A conformal image of the disc, of degree 13 and with twofold symmetry

The region is the image of |z| < 1 under f = z + z³/3 + 3z⁵/20 + 3z⁷/28 + z⁹/36 + z¹¹/44 + z¹³/52. Bound the lowest eigenvalue λ of the continuum −∇² with a hard wall.

Bounds are rounded outwards (lower ones down, upper ones up). Gaps and percentages come from the printed bounds.

Here f′ = 1 + z² + 3z⁴/4 + 3z⁶/4 + z⁸/4 + z¹⁰/4 + z¹²/4. As (1 − z²)f′ = 1 − z⁴/4 − z⁸/2 − z¹⁴/4 has a positive real part, f is close-to-convex and so one-to-one (Kaplan). Pulled back to the disc, with z = r exp(iθ), the problem is −∇²ψ = λ|f′|²ψ. The area is π(1 + 1/3 + 9/80 + 9/112 + 1/144 + 1/176 + 1/208) ≤ 1.54363π, so with j = 2.4048255…, Faber–Krahn gives λ ≥ j²/1.54363 ≥ 3.746. The trial state 1 − r² gives λ ≤ 1/(1/6 + 1/60 + 3/1120 + 1/896 + 1/15840 + 1/27456 + 1/43680) ≤ 5.341. The torsion function solves −∇²w₁ = |f′|² term by term:

source | term of w₁ | ∫source×w₁/π
1 | (1 − r²)/4 | 0.153410
r⁴ | (1 − r⁶)/36 | 0.027412
9r⁸/16 | 9(1 − r¹⁰)/1600 | 0.006396
9r¹²/16 | 9(1 − r¹⁴)/3136 | 0.003504
r¹⁶/16 | (1 − r¹⁸)/5184 | 0.000246
r²⁰/16 | (1 − r²²)/7744 | 0.000170
r²⁴/16 | (1 − r²⁶)/10816 | 0.000124
2r² × cos 2θ | (r² − r⁴)/6 × cos 2θ | 0.020213
3r⁶/2 × cos 2θ | (r² − r⁸)/40 × cos 2θ | 0.006359
9r¹⁰/8 × cos 2θ | 9(r² − r¹²)/1120 × cos 2θ | 0.002631
3r¹⁴/8 × cos 2θ | (r² − r¹⁶)/672 × cos 2θ | 0.000557
r¹⁸/8 × cos 2θ | (r² − r²⁰)/3168 × cos 2θ | 0.000128
r²²/8 × cos 2θ | (r² − r²⁴)/4576 × cos 2θ | 0.000094
3r⁴/2 × cos 4θ | 3(r⁴ − r⁶)/40 × cos 4θ | 0.003168
3r⁸/2 × cos 4θ | (r⁴ − r¹⁰)/56 × cos 4θ | 0.001753
3r¹²/8 × cos 4θ | (r⁴ − r¹⁴)/480 × cos 4θ | 0.000279
3r¹⁶/8 × cos 4θ | 3(r⁴ − r¹⁸)/2464 × cos 4θ | 0.000193
r²⁰/8 × cos 4θ | (r⁴ − r²²)/3744 × cos 4θ | 0.000047
3r⁶/2 × cos 6θ | 3(r⁶ − r⁸)/56 × cos 6θ | 0.000998
r¹⁰/2 × cos 6θ | (r⁶ − r¹²)/216 × cos 6θ | 0.000210
3r¹⁴/8 × cos 6θ | 3(r⁶ − r¹⁶)/1760 × cos 6θ | 0.000109
3r¹⁸/8 × cos 6θ | 3(r⁶ − r²⁰)/2912 × cos 6θ | 0.000080
r⁸/2 × cos 8θ | (r⁸ − r¹⁰)/72 × cos 8θ | 0.000079
r¹²/2 × cos 8θ | (r⁸ − r¹⁴)/264 × cos 8θ | 0.000055
3r¹⁶/8 × cos 8θ | 3(r⁸ − r¹⁸)/2080 × cos 8θ | 0.000030
r¹⁰/2 × cos 10θ | (r¹⁰ − r¹²)/88 × cos 10θ | 0.000037
r¹⁴/2 × cos 10θ | (r¹⁰ − r¹⁶)/312 × cos 10θ | 0.000027
r¹²/2 × cos 12θ | (r¹² − r¹⁴)/104 × cos 12θ | 0.000013

The last column adds up to m₁ ≤ 0.22833. The disc with the same torsional rigidity πm₁ has a lower level (Kohler-Jobin), so λ ≥ j²/√(8m₁) ≥ 4.2789. Iterate −∇²wₙ₊₁ = |f′|²wₙ exactly, with mₙ = ∫|f′|²wₙ/π and m₀ = area/π. Then wₙ has the energy m₂ₙ₋₁/m₂ₙ, an upper bound, and the variance m₂ₙ₋₂/m₂ₙ − (m₂ₙ₋₁/m₂ₙ)². From below, Payne–Rayner's (∫ψ)² ≥ (4π/λ)∫ψ² gives λ²ⁿ⁺¹ ≥ 4/m₂ₙ, and Temple can use λ₂ ≥ 7.49, twice Faber–Krahn's bound (Krahn–Szegő).

n | m₂ₙ₋₁ | m₂ₙ | variance | Payne–Rayner | Temple | upper | Temple's gap/upper | time so far
1 | 0.228321 | 0.0446382 | 8.418 | 4.4749 | 1.570 | 5.115 | 69% | 8 ms
2 | 0.00902904 | 0.00184081 | 0.19 | 4.6495 | 4.831 | 4.905 | 1.5% | 70 ms
3 | 0.000376211 | 7.69524×10⁻⁵ | 0.0203 | 4.7172 | 4.8810 | 4.8889 | 0.16% | 0.2 s

The best mixtures of the first two, three and four iterates put λ in [4.849, 4.894], [4.8853, 4.8866] and [4.886441, 4.886446]. Against the last upper bound, Faber–Krahn is 23% too low, and Kohler-Jobin 12%.